Raising a lower bound with many small moment matrices: 4 electrons in 4 orbitals of triplet triacetylene

Triplet triacetylene (C₆H₂, SMILES C#CC#CC#C, with its heavy atoms numbered from the left). It lies along z. Bond lengths in Å: C1–C2 1.25; C2–C3 1.29; C3–C4 1.28. We keep 4 electrons in 4 localized ROHF/6-31G* orbitals of the triplet, and freeze the other 34. Filled in the mean field: 1 = πx(C1–C2). Half filled: 2 = py(C1) − py(C3) − py(C4) + py(C6), 3 = px(C1) − px(C3) + px(C4) − px(C6). Empty: 4 = πx*(C1–C2–C3).

Let a_p and b_p remove an up and a down electron from orbital p, and E_pq = a_p†a_q + b_p†b_q. Then H = Σ h_pq E_pq + ½ Σ (pq|rs) (E_pq E_rs − δ_qr E_ps) is defined by these rounded integrals, with h_pq = h_qp and (pq|rs) = (qp|rs) = (rs|pq). Any others are set to zero. That can drop small repulsion integrals, apart from their mean field, which we add to h. With that and the rounding, this H is only a model of the active space. Energies are in millihartree.
h11 = −1335, h22 = −1079, h33 = −927, h44 = −868, h13 = −9, h14 = 49, h34 = −93
(11|11) = 459, (11|22) = 231, (11|33) = 245, (11|44) = 419, (22|22) = 314, (22|33) = 276, (22|44) = 275, (33|33) = 289, (33|44) = 285, (44|44) = 460
(12|12) = 4, (13|13) = 49, (14|14) = 94, (23|23) = 5, (24|24) = 4, (34|34) = 64
(11|13) = 54, (11|14) = −15, (11|34) = 86, (22|13) = −23, (22|14) = −8, (22|34) = −35, (33|13) = −23, (33|14) = −7, (33|34) = −29, (44|13) = 4, (44|14) = −60, (44|34) = 43
(13|14) = 45, (13|34) = 39, (14|34) = 4, (23|24) = −2

E₀ is the lowest energy of this finite-basis H for 4 electrons with total spin 1. ⟨H⟩ is linear in the moments γ_pq = ⟨E_pq⟩ and Γ(pq|rs) = ⟨E_pq E_rs⟩ − δ_qr γ_ps, the spin-free one- and two-electron reduced density matrices (RDMs). As H is real, we can take the state to be real, with γ_pq = γ_qp and Γ(pq|rs) = Γ(rs|pq) = Γ(qp|sr). Minimizing ⟨H⟩ over all values of the moments that meet a chosen set of necessary conditions is a semidefinite program, and gives a lower bound (the variational 2-RDM method, or bootstrap).

Our operators are the excitations E_pq, the triplet excitations M_pq = √6 b_p†a_q, the singlet pairs S_pq = b_q a_p + b_p a_q, the triplet pairs T_pq = √6 a_q a_p, the hole pairs S† and T†, and c_p = √2 a_p and c†. The square roots only clear fractions. Averaging a state over all directions of its spin leaves γ and Γ unchanged, so we always do so, for trial states too. Then γ and Γ determine the averages of our operators' products, through ⟨a_p†a_q⟩ = γ_pq/2, ⟨a_p†b_r†b_s a_q⟩ = [2Γ(pq|rs) + Γ(ps|rq)]/6 and ⟨a_p†a_r†a_s a_q⟩ = [Γ(pq|rs) − Γ(ps|rq)]/6, and the same with a and b exchanged.

The N-representability conditions that we impose are:
- Sum rules, two for the number of electrons and one for the total spin: Σ γ_pp = 4, Σ_r Γ(pq|rr) = 3γ_pq and Σ Γ(pq|qp) = −4.
- The square O†O has ⟨O†O⟩ ≥ 0 for every real combination O of the operators in a chosen basis, so that their moment matrix ⟨A†B⟩ is positive semidefinite. It has a block for each type of operator, and the constant 1 counts as type E. Complete blocks give the P (S, T), Q (S†, T†) and G (E, M) conditions.

For a cubic operator O, the three-body terms cancel in the anticommutator {O†, O} = O†O + OO†, which we take as its square. So ⟨{O†, O}⟩ ≥ 0 is one more condition on the same moments (Erdahl). Cubic operators in the basis get blocks of their own, with entries ⟨{A†, B}⟩. The blocks Ec and Ma hold the products E_pq c_r (spin 1/2) and M_pq a_r (spin 3/2), and if complete they give the T2 condition. Sc and Ta hold S_pq c_r (spin 1/2) and T_pq a_r (spin 3/2), and give T1. Not all are independent, as S_pq c_r + S_qr c_p + S_rp c_q = 0.

This H is small enough to diagonalize, so we do that first. To make a trial state, we take the main kets of the exact lowest state, and optimize and round their amplitudes. This trial state, which we don't normalize, gives an upper bound. In its kets, pq creates the singlet pair a_p†b_q† + a_q†b_p†, pp creates a_p†b_p†, and a lone p creates a_p†.
ψ = 200|11 2 3⟩ − 19|44 2 3⟩ − 17|34 1 2⟩ + 11|33 2 4⟩ − 9|33 1 2⟩ + 7|14 2 3⟩
Its energy is U ≈ −3063.375, and its correlation energy, counted from its first ket, is 16.4. The orbitals hold 1.96, 1.00, 1.00 and 0.03 electrons, each rounded separately. By the gap we mean U minus the lower bound, and by a gain or loss a rise or fall of the lower bound. We also use E₀ to judge our progress and decide when to stop.

We start with every linear and quadratic operator in the basis. The bound is then −3066.85.

Small matrices are cheaper than large ones, so instead of enlarging that basis we now choose small sets of operators of one type, and require each set's own moment matrix to be positive semidefinite. Sets may overlap. A step can start a new set, extend one, or merge two, and its cost is the number of new entries below the diagonal. At each step we look for moves that would rule out the current minimizer, and shortlist them by cheap estimates that use ψ. We try each candidate by solving again, and keep the one that gains most for its cost. Those that we show or work through are picked afterwards: the best of each sort of move, and a random sample of the others. Choices are made before rounding, and ties or very near ties are broken arbitrarily. Gains, losses and computed bounds follow from the rounded gaps, so a very small gain or loss shows as zero. Moments, matrix entries, weights and other diagnostics are each rounded from unrounded values, so they can disagree in the last digits, or show as zero when small. Numbers are computed in floating point unless they are called proved. Proved bounds are rounded outwards, and the windows between them come from the printed numbers, as do percentages. By the minimizer we mean the optimal moments, taken near their analytic centre if they aren't unique.

Step 1, showing only what we keep:
step | gap | choice | cost | gain
1 | 3.47 | start {S12c4, S24c1} | 1 | 1.45

The dual solution is a certificate: it writes ⟨H⟩ as the bound plus nonnegative terms, such as weighted squares. A term's slack is its value in ψ, so the slacks add up to the gap and show where the bound, or ψ, falls short. In a tight certificate, an operator's square can therefore have a large weight only if the operator nearly annihilates ψ. A certificate's split into squares isn't unique, so squares that we quote in different places can come from different splits.

Step 2. The gap is 2.016. We try 19 candidates, and show 5.
Terms with most slack, taking at most one from each block: the square of S34 + 0.51 S33 − 0.29 S14 + 0.27 S44 + … with weight 31 has 0.5; the square of E13 + 0.87 E44 + 0.86 E11 − 1.61 + … with weight 45 has 0.43; the square of S23† + … with weight 49 has 0.35.
The minimizer has γ22 = 1.012 (1.000 in ψ) and Γ(24|42) = −0.028 (−0.020 in ψ; coefficient 4 in ⟨H⟩, counting every term with this moment). For A = S24c1 and B = S34c2,
⟨{A†, A}⟩ = 4 − 2γ11 − 2γ22 − 2γ44 + Γ(11|22) + Γ(11|44) + 2Γ(22|44) + 2Γ(24|42) = 0.0011
⟨{A†, B}⟩ = γ13 + Γ(12|23) − Γ(13|44) − Γ(14|43) = −0.055, ⟨{B†, B}⟩ = 4 − 2γ22 − 2γ33 − 2γ44 + Γ(22|33) + Γ(22|44) + 2Γ(33|44) + 2Γ(34|43) = 1.01
So O = A + 0.05B has ⟨{O†, O}⟩ = −0.0019, against 0.0048 in ψ.
candidate | a violated O | ⟨{O†, O}⟩ | in ψ | cost | gain
add S34c2 to {S12c4, S24c1} | S24c1 + 0.05 S34c2 | −0.0019 | 0.0048 | 2 | 0.036
add S44c2 to {S12c4, S24c1} | S24c1 − 0.8 S12c4 + 0.05 S44c2 | −0.0080 | 0.0085 | 2 | 0.082
start {S11c3, S13c4, S44c3} | S13c4 + 0.06 S11c3 − 0.05 S44c3 | −0.012 | 0.0002 | 3 | 0.300
start {S12c3, S23c4} | S23c4 + 0.1 S12c3 | −0.0044 | 0.0088 | 1 | 0.048
start {S13c2, S23c4} | S23c4 − 0.1 S13c2 | −0.0038 | 0.010 | 1 | 0.038
We start {S11c3, S13c4, S44c3}.

Step 3. The gap is 1.716. We try 19 candidates, and show 8.
The minimizer has γ22 = 1.009 (1.000 in ψ) and γ44 = 0.037 (0.031 in ψ). For A = S23c4, B = S24c1 and C = S13c2,
⟨{A†, A}⟩ = 4 − 2γ22 − 2γ33 − 2γ44 + 2Γ(22|33) + Γ(22|44) + 2Γ(23|32) + Γ(33|44) = 0.005
⟨{A†, B}⟩ = γ13 − Γ(12|23) − Γ(13|22) + Γ(14|43) = 0.007, ⟨{B†, B}⟩ = 4 − 2γ11 − 2γ22 − 2γ44 + Γ(11|22) + Γ(11|44) + 2Γ(22|44) + 2Γ(24|42) = 0.001
⟨{A†, C}⟩ = γ14 + Γ(12|24) − Γ(13|34) − Γ(14|33) = 0.091, ⟨{B†, C}⟩ = γ34 − Γ(11|34) − Γ(13|41) − Γ(22|34) − Γ(23|42) = 0.00, ⟨{C†, C}⟩ = 4 − 2γ11 − 2γ22 − 2γ33 + Γ(11|22) + 2Γ(11|33) + 2Γ(13|31) + Γ(22|33) = 1.01
So O = A − 0.7B − 0.1C has ⟨{O†, O}⟩ = −0.012, against 0.010 in ψ.
candidate | a violated O | ⟨{O†, O}⟩ | in ψ | cost | gain
add S11c2 to {S12c4, S24c1} | S24c1 − 0.7 S12c4 − 0.05 S11c2 | −0.0081 | 0.0077 | 2 | 0.091
add S33c1 to {S11c3, S13c4, S44c3} | S13c4 − 0.5 S33c1 + 0.08 S11c3 − 0.06 S44c3 | −0.0058 | 0.00027 | 3 | 0.107
start {S12c3, S23c4} | S23c4 + 0.1 S12c3 | −0.0042 | 0.0088 | 1 | 0.039
start {S13c2, S23c4} | S23c4 − 0.1 S13c2 | −0.0034 | 0.010 | 1 | 0.028
start {S13c2, S23c4, S24c1} | S23c4 − 0.7 S24c1 − 0.1 S13c2 | −0.012 | 0.010 | 3 | 0.166
start {S13c2, S23c4, S24c1, S34c2} | S23c4 − 0.9 S24c1 − 0.1 S13c2 − 0.1 S34c2 | −0.016 | 0.012 | 6 | 0.244
start {S23c1, S24c3} | S23c1 + 0.1 S24c3 | −0.0064 | 0.0078 | 1 | 0.081
start {S23c1, S34c2} | S23c1 − 0.1 S34c2 | −0.0055 | 0.0086 | 1 | 0.066
We start {S23c1, S24c3}.

Step 4. The gap is 1.635. We try 19 candidates, and show 6.
Slack in each block or other part of the certificate, leaving out any that rounds to zero: E 0.27, M 0.23, S 0.59, S† 0.08, Sc 0.47.
The minimizer has γ22 = 1.011 (1.000 in ψ) and γ44 = 0.037 (0.031 in ψ). For A = S12c4 and B = S23c1,
⟨{A†, A}⟩ = 4 − 2γ11 − 2γ22 − 2γ44 + 2Γ(11|22) + Γ(11|44) + 2Γ(12|21) + Γ(22|44) = 0.0010
⟨{A†, B}⟩ = γ34 + Γ(13|41) − Γ(22|34) − Γ(23|42) = −0.0065, ⟨{B†, B}⟩ = 4 − 2γ11 − 2γ22 − 2γ33 + Γ(11|22) + Γ(11|33) + 2Γ(22|33) + 2Γ(23|32) = 0.005
So O = A + 0.7B has ⟨{O†, O}⟩ = −0.0057, against 0.011 in ψ.
candidate | a violated O | ⟨{O†, O}⟩ | in ψ | cost | gain
add S11c2 to {S12c4, S24c1} | S24c1 − 0.04 S11c2 | −0.0056 | 0.0042 | 2 | 0.187
start {S11c2, S24c1} | S24c1 − 0.04 S11c2 | −0.0056 | 0.0042 | 1 | 0.087
start {S12c4, S23c1} | S12c4 + 0.7 S23c1 | −0.0057 | 0.011 | 1 | 0.027
start {S12c4, S44c2} | S12c4 − 0.03 S44c2 | −0.0030 | 0.0041 | 1 | 0.035
start {S23c4, S24c1} | S24c1 − 0.8 S23c4 | −0.0083 | 0.013 | 1 | 0.034
start {S24c1, S24c3} | S24c1 − 0.06 S24c3 | −0.0020 | 0.0051 | 1 | 0.026
We add S11c2 to {S12c4, S24c1}.

Step 5. The gap is 1.448. We try 20 candidates, and show 6.
The minimizer has γ13 = −0.059 (−0.050 in ψ; coefficient −18 in ⟨H⟩) and γ44 = 0.036 (0.031 in ψ). For A = S33c4, B = S13c4 and C = S11c3,
⟨{A†, A}⟩ = 8 − 8γ33 − 4γ44 + 4Γ(33|33) + 4Γ(33|44) = 0.008
⟨{A†, B}⟩ = −4γ13 + 4Γ(13|33) + 2Γ(13|44) = −0.004, ⟨{B†, B}⟩ = 4 − 2γ11 − 2γ33 − 2γ44 + 2Γ(11|33) + Γ(11|44) + 2Γ(13|31) + Γ(33|44) = 0.027
⟨{A†, C}⟩ = −4Γ(13|14) = 0.26, ⟨{B†, C}⟩ = 2γ14 − 2Γ(11|14) + 2Γ(13|34) = −0.25, ⟨{C†, C}⟩ = 8 − 8γ11 − 4γ33 + 4Γ(11|11) + 4Γ(11|33) = 3.95
So O = A − 0.5B − 0.1C has ⟨{O†, O}⟩ = −0.019, against 0.0025 in ψ.
candidate | a violated O | ⟨{O†, O}⟩ | in ψ | cost | gain
add S11c4 to {S11c3, S13c4, S44c3} | S13c4 + 0.9 S11c4 − 0.1 S44c3 + 0.05 S11c3 | −0.011 | 0.0001 | 3 | 0.165
add S33c1 to {S11c3, S13c4, S44c3} | S13c4 − 0.4 S33c1 + 0.07 S11c3 − 0.05 S44c3 | −0.0039 | 0.00009 | 3 | 0.090
add S24c3 to {S11c2, S12c4, S24c1} | S24c1 − 0.05 S24c3 − 0.03 S11c2 | −0.0015 | 0.0021 | 3 | 0.021
start {S11c3, S13c4, S33c4} | S33c4 − 0.5 S13c4 − 0.1 S11c3 | −0.019 | 0.0025 | 3 | 0.043
start {S11c3, S33c1, S34c1, S44c3} | S34c1 + 0.7 S33c1 − 0.1 S11c3 + 0.06 S44c3 | −0.026 | 0.0002 | 6 | 0.355
start {S23c1, S24c1, S34c2} | S23c1 − S24c1 − 0.1 S34c2 | −0.019 | 0.0092 | 3 | 0.020
We start {S11c3, S33c1, S34c1, S44c3}.

Step 6. The gap is 1.093. We try 18 candidates, and show 6.
Slack by part: E 0.24, M 0.24, S 0.14, S† 0.11, Sc 0.36.
Terms with most slack: the square of M14 − 0.25 M13 − 0.09 M44 − 0.09 M41 + … with weight 64 has 0.24; the square of S23c1 + 0.1 S24c3 with weight 26 has 0.20; the square of E11 + 0.99 E44 + 0.86 E14 − 1.63 + … with weight 40 has 0.18.
candidate | a violated O | ⟨{O†, O}⟩ | in ψ | cost | gain
add S33c4 to {S11c3, S13c4, S44c3} | S33c4 − 0.1 S11c3 | −0.023 | 0.0083 | 3 | 0.074
add S44c1 to {S11c3, S13c4, S44c3} | S13c4 − 0.7 S44c1 + 0.06 S11c3 | −0.0084 | 0.0020 | 3 | 0.259
add S12c4 to {S23c1, S24c3} | S23c1 + 0.9 S12c4 + 0.1 S24c3 | −0.013 | 0.010 | 2 | 0.051
add S44c2 to {S11c2, S12c4, S24c1} | S24c1 − 0.9 S12c4 − 0.04 S11c2 + 0.04 S44c2 | −0.0053 | 0.0037 | 3 | 0.071
start {S11c3, S33c4} | S33c4 − 0.1 S11c3 | −0.023 | 0.0083 | 1 | 0.071
start {S12c4, S23c1, S34c2} | S23c1 + 0.9 S12c4 − 0.1 S34c2 | −0.013 | 0.011 | 3 | 0.037
We add S44c1 to {S11c3, S13c4, S44c3}.

Step 7. The gap is 0.834. We try 20 candidates, and show 8.
For A = E13c3 and B = E43c1,
⟨{A†, A}⟩ = γ11 − Γ(11|33) + Γ(33|33) = 0.0011
⟨{A†, B}⟩ = −2Γ(13|14) = 0.121, ⟨{B†, B}⟩ = 2γ44 + Γ(11|33) − Γ(11|44) + 2Γ(34|43) = 2.03
So O = A − 0.06B has ⟨{O†, O}⟩ = −0.0061, against 0.0022 in ψ.
candidate | a violated O | ⟨{O†, O}⟩ | in ψ | cost | gain
merge {S11c3, S33c1, S34c1, S44c3} and {S11c3, S13c4, S44c1, S44c3} | S44c1 + 0.9 S34c1 + 0.5 S33c1 − 0.4 S13c4 − 0.1 S11c3 | −0.0083 | 0.0038 | 4 | 0.104
add S11c2 to {S23c1, S24c3} | S23c1 + 0.1 S24c3 − 0.03 S11c2 | −0.0040 | 0.0060 | 2 | 0.105
add S24c1 to {S23c1, S24c3} | S23c1 − 0.9 S24c1 + 0.1 S24c3 | −0.012 | 0.0082 | 2 | 0.017
add S44c2 to {S11c2, S12c4, S24c1} | S24c1 − 0.9 S12c4 − 0.04 S11c2 + 0.04 S44c2 | −0.0059 | 0.0037 | 3 | 0.079
add S11c4 to {S11c3, S33c1, S34c1, S44c3} | S11c4 − 0.2 S34c1 − 0.08 S44c3 | −0.0037 | 0.00065 | 4 | 0.157
start {E13c3, E43c1} | E13c3 − 0.06 E43c1 | −0.0061 | 0.0022 | 1 | 0.028
start {S11c3, S33c4} | S33c4 − 0.1 S11c3 | −0.024 | 0.0083 | 1 | 0.063
start {S33c1, S33c4} | S33c4 − 0.2 S33c1 | −0.020 | 0.0083 | 1 | 0.046
We start {S11c3, S33c4}.

Step 8. The gap is 0.771. We try 23 candidates, and show 6.
candidate | a violated O | ⟨{O†, O}⟩ | in ψ | cost | gain
merge {S23c1, S24c3} and {S11c2, S12c4, S24c1} | S23c1 − 0.7 S24c1 + 0.3 S12c4 + 0.1 S24c3 − 0.01 S11c2 | −0.012 | 0.0089 | 6 | 0.184
merge {S11c3, S13c4, S44c1, S44c3} and {S11c3, S33c4} | S33c4 − 0.5 S13c4 − 0.1 S11c3 | −0.0063 | 0.0025 | 3 | 0.006
add S11c2 to {S23c1, S24c3} | S23c1 + 0.1 S24c3 − 0.03 S11c2 | −0.0045 | 0.0060 | 2 | 0.134
add S24c1 to {S23c1, S24c3} | S23c1 − 0.9 S24c1 + 0.2 S24c3 | −0.012 | 0.012 | 2 | 0.016
add S44c1 to {S11c3, S33c1, S34c1, S44c3} | S34c1 + 0.8 S44c1 + 0.6 S33c1 − 0.1 S11c3 | −0.0027 | 0.0020 | 4 | 0.037
start {S12c3, S23c4} | S23c4 + 0.1 S12c3 | −0.0038 | 0.0088 | 1 | 0.027
We add S11c2 to {S23c1, S24c3}.

Step 9. The gap is 0.637. We try 21 candidates, and show 8.
Terms with most slack: the square of S23c1 + 0.1 S24c3 − 0.03 S11c2 with weight 37 has 0.22; the square of S12c4 − 0.98 S24c1 + 0.05 S11c2 with weight 20 has 0.20; the square of E44 + 0.98 E11 + 0.81 E34 − 1.63 + … with weight 52 has 0.06.
The minimizer has γ13 = −0.059 (−0.050 in ψ; coefficient −18 in ⟨H⟩). For A = S33c4, B = S13c4 and C = S11c3,
⟨{A†, A}⟩ = 8 − 8γ33 − 4γ44 + 4Γ(33|33) + 4Γ(33|44) = 0.0135
⟨{A†, B}⟩ = −4γ13 + 4Γ(13|33) + 2Γ(13|44) = −0.0090, ⟨{B†, B}⟩ = 4 − 2γ11 − 2γ33 − 2γ44 + 2Γ(11|33) + Γ(11|44) + 2Γ(13|31) + Γ(33|44) = 0.032
⟨{A†, C}⟩ = −4Γ(13|14) = 0.231, ⟨{B†, C}⟩ = 2γ14 − 2Γ(11|14) + 2Γ(13|34) = −0.270, ⟨{C†, C}⟩ = 8 − 8γ11 − 4γ33 + 4Γ(11|11) + 4Γ(11|33) = 3.93
So O = A − 0.4B − 0.09C has ⟨{O†, O}⟩ = −0.0034, against 0.0014 in ψ.
candidate | a violated O | ⟨{O†, O}⟩ | in ψ | cost | gain
merge {S11c2, S12c4, S24c1} and {S11c2, S23c1, S24c3} | S23c1 − S24c1 + 0.1 S24c3 | −0.012 | 0.0090 | 4 | 0.050
merge {S11c3, S33c1, S34c1, S44c3} and {S11c3, S13c4, S44c1, S44c3} | S34c1 − 0.7 S13c4 + 0.7 S44c1 + 0.6 S33c1 − 0.14 S11c3 + 0.07 S44c3 | −0.0074 | 0.00051 | 4 | 0.041
add S24c3 to {S11c2, S12c4, S24c1} | S24c1 − 0.05 S24c3 − 0.03 S11c2 | −0.00092 | 0.0021 | 3 | 0.035
add S44c2 to {S11c2, S12c4, S24c1} | S24c1 − 0.9 S12c4 − 0.04 S11c2 + 0.04 S44c2 | −0.0057 | 0.0037 | 3 | 0.089
add S44c1 to {S11c3, S33c1, S34c1, S44c3} | S34c1 + 0.5 S33c1 + 0.5 S44c1 − 0.1 S11c3 + 0.04 S44c3 | −0.0028 | 0.00082 | 4 | 0.025
add S13c4 to {S11c3, S33c4} | S33c4 − 0.4 S13c4 − 0.09 S11c3 | −0.0034 | 0.0014 | 2 | 0.003
start {S11c4, S13c4, S44c3} | S11c4 + 0.3 S13c4 − 0.08 S44c3 | −0.0031 | 0.00061 | 3 | 0.015
start {S12c4, S23c1, S24c3} | S12c4 + S23c1 + 0.1 S24c3 | −0.0058 | 0.011 | 3 | 0.011
We add S44c2 to {S11c2, S12c4, S24c1}.

Step 10. The gap is 0.548. We try 21 candidates, and show 6.
Slack by part: E 0.08, M 0.04, S 0.05, S† 0.04, Sc 0.34.
The minimizer has Γ(23|42) = 0.002 (−0.004 in ψ; coefficient −4 in ⟨H⟩) and γ22 = 1.004 (1.000 in ψ). For A = S23c1, B = S24c1 and C = S24c3,
⟨{A†, A}⟩ = 4 − 2γ11 − 2γ22 − 2γ33 + Γ(11|22) + Γ(11|33) + 2Γ(22|33) + 2Γ(23|32) = 0.014
⟨{A†, B}⟩ = −2γ34 + Γ(11|34) + 2Γ(22|34) + 2Γ(23|42) = 0.006, ⟨{B†, B}⟩ = 4 − 2γ11 − 2γ22 − 2γ44 + Γ(11|22) + Γ(11|44) + 2Γ(22|44) + 2Γ(24|42) = 0.005
⟨{A†, C}⟩ = γ14 − Γ(12|24) + Γ(13|34) − Γ(14|22) = −0.106, ⟨{B†, C}⟩ = −2γ13 + Γ(13|22) + Γ(13|44) = 0.051, ⟨{C†, C}⟩ = 4 − 2γ22 − 2γ33 − 2γ44 + Γ(22|33) + 2Γ(22|44) + 2Γ(24|42) + Γ(33|44) = 0.98
So O = A − B + 0.2C has ⟨{O†, O}⟩ = −0.017, against 0.012 in ψ.
candidate | a violated O | ⟨{O†, O}⟩ | in ψ | cost | gain
merge {S11c3, S13c4, S44c1, S44c3} and {S11c3, S33c4} | S33c4 − 0.9 S13c4 − 0.1 S11c3 + 0.05 S44c3 | −0.0092 | 0.00019 | 3 | 0.005
merge {S11c2, S23c1, S24c3} and {S11c2, S12c4, S24c1, S44c2} | S23c1 − S24c1 + 0.5 S12c4 + 0.2 S24c3 − 0.02 S44c2 | −0.023 | 0.011 | 6 | 0.061
add S11c4 to {S11c3, S13c4, S44c1, S44c3} | S11c4 + 0.8 S13c4 − 0.1 S44c3 + 0.05 S11c3 | −0.0085 | 0.00053 | 4 | 0.092
add S33c2 to {S11c2, S23c1, S24c3} | S23c1 − 0.4 S33c2 + 0.1 S24c3 − 0.03 S11c2 | −0.0034 | 0.0030 | 3 | 0.017
add S23c4 to {S11c2, S12c4, S24c1, S44c2} | S12c4 − 0.7 S23c4 + 0.03 S11c2 | −0.0050 | 0.0045 | 4 | 0.014
start {S23c1, S24c1, S24c3} | S23c1 − S24c1 + 0.2 S24c3 | −0.017 | 0.012 | 3 | 0.017
We add S11c4 to {S11c3, S13c4, S44c1, S44c3}.

Steps 11 to 17, showing only what we keep:
step | gap | choice | cost | gain
11 | 0.456 | add S44c1 to {S11c3, S33c1, S34c1, S44c3} | 4 | 0.064
12 | 0.392 | merge {S11c2, S23c1, S24c3} and {S11c2, S12c4, S24c1, S44c2} | 6 | 0.044
13 | 0.348 | add S33c2 to {S11c2, S12c4, S23c1, S24c1, S24c3, S44c2} | 6 | 0.029
14 | 0.319 | add S23c4 to {S11c2, S12c4, S23c1, S24c1, S24c3, S33c2, S44c2} | 7 | 0.030
15 | 0.289 | add S12c3 to {S11c2, S12c4, S23c1, S23c4, S24c1, S24c3, S33c2, S44c2} | 8 | 0.038
16 | 0.251 | merge {S11c3, S11c4, S13c4, S44c1, S44c3} and {S11c3, S33c1, S34c1, S44c1, S44c3} | 4 | 0.008
17 | 0.243 | merge {S11c3, S33c4} and {S11c3, S11c4, S13c4, S33c1, S34c1, S44c1, S44c3} | 6 | 0.008

We stop here, because our limited search finds no candidate that gains much for its cost, though a wider one might. We end with 2 sets and 64 entries, for which the bound is −3063.610 and the gap is 0.235:
set | loss if removed
S11c2, S12c3, S12c4, S23c1, S23c4, S24c1, S24c3, S33c2, S44c2 | 1.562
S11c3, S11c4, S13c4, S33c1, S33c4, S34c1, S44c1, S44c3 | 1.178
Merging all the sets of each type would take 136 entries and leave a gap of 0.235.

Completing every cubic block would leave a gap of 0.039.

The sum-of-squares certificate for the conditions that we chose, rounded to rational numbers and verified in exact arithmetic, proves E₀ ≥ −3063.611. These are some of its main squares:
weight | operator | slack
76 | M14 − 0.09 M41 − 0.08 M33 − 0.06 M11 + … | 0.063
58 | S11c4 − 0.28 S34c1 − 0.18 S33c1 + 0.15 S13c4 + … | 0.018
55 | S13c4 − 0.52 S44c1 + 0.18 S34c1 − 0.08 S33c4 + … | 0.0001
36 | S24c1 − 0.85 S23c4 + 0.17 S12c4 − 0.1 S23c1 + … | 0.110
33 | S12c4 − 0.31 S23c4 − 0.22 S23c1 + 0.07 S33c2 + … | 0.034
29 | S34c1 + 0.47 S33c1 + 0.43 S44c1 − 0.09 S33c4 + … | 0.0004
To see why M14 and M41 go together, note that M14|44 2 3⟩ = −M41|11 2 3⟩. These kets have amplitudes −19 and 200 in ψ, so they cancel in M14 − 0.095 M41. Its square averages to 0.030 in ψ, against 0.083 for M14 alone.
Since S12c4 takes an electron from the nearly empty πx*(C1–C2–C3), and its adjoint puts an electron into the nearly full πx(C1–C2), both nearly annihilate ψ, and its square averages to only 0.0053 there.
Since S34c1 takes an electron from the nearly empty πx*(C1–C2–C3), and its adjoint puts an electron into the nearly full πx(C1–C2), both nearly annihilate ψ, and its square averages to only 0.036 there.

With the trial state, we have proved −3063.611 ≤ E₀ ≤ −3063.375, a window of 0.236, or 1.4% of ψ's correlation energy. Our earlier diagonalization gave E₀ ≈ −3063.414, so the lower bound is off by 0.197 and the upper by 0.039.